32 particles with the Coulomb repulsion 1/r in a periodic 3D cell

32 identical classical particles lie in a periodic cell of volume 32, which is a 1 : 1 : 2 box. They and their images interact by v(r) = 1/r, in a uniform neutralizing background. Enclose e₀, the least value of the energy per particle e.

Bounds, including the one on the difference from the infinite crystal, are rounded outwards (lower ones down, upper ones up). Gaps come from the printed bounds.

The edges are 2.52, 2.52, 5.04, and the wave exp(2πik·x) with indices (n₁ n₂ n₃) has k² = q/25.398, where q = 4n₁² + 4n₂² + n₃². Take Ewald's split v = s + w with s = erfc(√π r)/r, and let a hat denote the Fourier transform. Then e = b + ½ Σ s(r) + ½ Σ m ŵ(k). The first sum is over a particle's partners and images, averaged over particles, and the second over k ≠ 0, with m = |Σ exp(2πik·x)|²/1024. The constant is b = [−ŝ(0) − w(0)]/2 = −1.5. Both sums are nonnegative, and a particle's own images give 2.13×10⁻¹⁰, so e₀ ≥ −1.5000.

A Bravais lattice fits if its reciprocal basis has integer indices with determinant ±32. The best found are:
basis | q | first three r (partners) | ½ Σ s | ½ Σ m ŵ | e, at most
(2 0 4) (0 2 4) (0 2 −4) | 32, 32, 32 | 1.091 (8), 1.26 (6), 1.782 (12) | 0.02667 | 0.02910 | −1.44423
(1 0 5) (1 −2 −3) (1 2 −3) | 29, 29, 29 | 1.056 (4), 1.136 (2), 1.147 (4) | 0.027878 | 0.030943 | −1.44117
(2 0 3) (0 2 4) (0 2 −4) | 25, 32, 32 | 1.008 (4), 1.189 (4), 1.26 (4) | 0.031069 | 0.033974 | −1.43495
(1 −2 2) (0 2 4) (2 2 0) | 24, 32, 32 | 1.045 (4), 1.091 (4), 1.26 (2) | 0.0305 | 0.0350 | −1.4345
None of 304 numerical descents beats the first.

Following Delsarte and Yudin, move a function g(x) = Σ g_k cos(2πk·x)/32 from the first sum to the second. Both stay nonnegative if g lies below s summed over images and g_k ≥ −ŵ(k), and the bound rises by [g₀ − g(0)]/2. Linear programs find g, and Taylor bounds on boxes prove the inequality. Gaps are relative to the 0.0558 between b and the upper bound. Unused waves have g_k = 0, so their ½ Σ m ŵ is dropped, which is listed for the best trial on the same scale. The relaxed (dual) optimum can give an unused wave an impossible m ≤ −0.002, and the first with k² < 5.5 is named.
q up to | waves | lower bound | gap | dropped | violated | seconds
9 | 38 | −1.4941 | 89% | 52% | m(1 1 2) = −0.67 | 0.4
17 | 76 | −1.4800 | 64% | 52% | m(1 0 4) = −0.27 | 0.4
29 | 174 | −1.4747 | 55% | 52% | m(2 2 1) = −0.0037 | 1.0
61 | 506 | −1.44546 | 2.2% | 0.26% | m(2 0 7) = −0.18 | 2.2 (second of two passes)
93 | 942 | −1.44470 | 0.84% | under 0.1% | m(2 0 9) = −0.040 | 9.8
121 | 1446 | −1.44464 | 0.73% | under 0.1% | m(1 0 11) = −0.039 | 18
So −1.44464 ≤ e₀ ≤ −1.44423.

Some waves of the best certificate, with m averaged over those related by symmetry (uncertified; 0 means zero within the solvers' tolerance):
indices | number | q | k | ŵ | ŵ + g_k | m, relaxed | m, trial
(0 0 1) | 2 | 1 | 0.198 | 7.14 | 7.17 | 0 | 0
(0 0 2) | 2 | 4 | 0.397 | 1.23 | 1.24 | 0 | 0
(1 0 0) | 4 | 4 | 0.397 | 1.23 | 1.24 | 0 | 0
(1 0 4) | 8 | 20 | 0.887 | 0.0341 | 0.0185 | 0 | 0
(2 0 2) | 8 | 20 | 0.887 | 0.0341 | 0.0156 | 0 | 0
(2 1 0) | 8 | 20 | 0.887 | 0.0341 | 0.0131 | 0 | 0
(2 1 1) | 16 | 21 | 0.909 | 0.0287 | 0.00943 | 0 | 0
(1 1 4) | 8 | 24 | 0.972 | 0.0173 | 0.0047 | 0 | 0
(2 1 2) | 16 | 24 | 0.972 | 0.0173 | 0.0029 | 0 | 0
(0 0 5) | 2 | 25 | 0.992 | 0.0147 | 0.00622 | 0 | 0
(2 0 3) | 8 | 25 | 0.992 | 0.0147 | 0.0025 | 0 | 0
(1 0 5) | 8 | 29 | 1.069 | 0.00772 | 0 | 0.014 | 0
(2 1 3) | 16 | 29 | 1.069 | 0.00772 | 0 | 0.13 | 0
(2 0 4) | 8 | 32 | 1.122 | 0.00483 | 0 | 0.50 | 1
(2 2 0) | 4 | 32 | 1.122 | 0.00483 | 0 | 0.51 | 1
(1 1 5) | 8 | 33 | 1.140 | 0.00413 | 0 | 0.13 | 0
(2 2 1) | 8 | 33 | 1.140 | 0.00413 | 0 | 0.016 | 0
(0 0 6) | 2 | 36 | 1.191 | 0.00262 | 0 | 0.21 | 0
(2 1 4) | 16 | 36 | 1.191 | 0.00262 | 0.00020 | 0 | 0
(2 2 2) | 8 | 36 | 1.191 | 0.00262 | 0 | 0.078 | 0
Over all waves, and from unrounded values, the trial's ½ Σ (ŵ + g_k) m is under 1% of the gap, and its pairs' s − g is the rest.

The infinite bcc crystal has e = −1.44423. The trial matches that, and nothing in this cell is more than 0.00041 lower.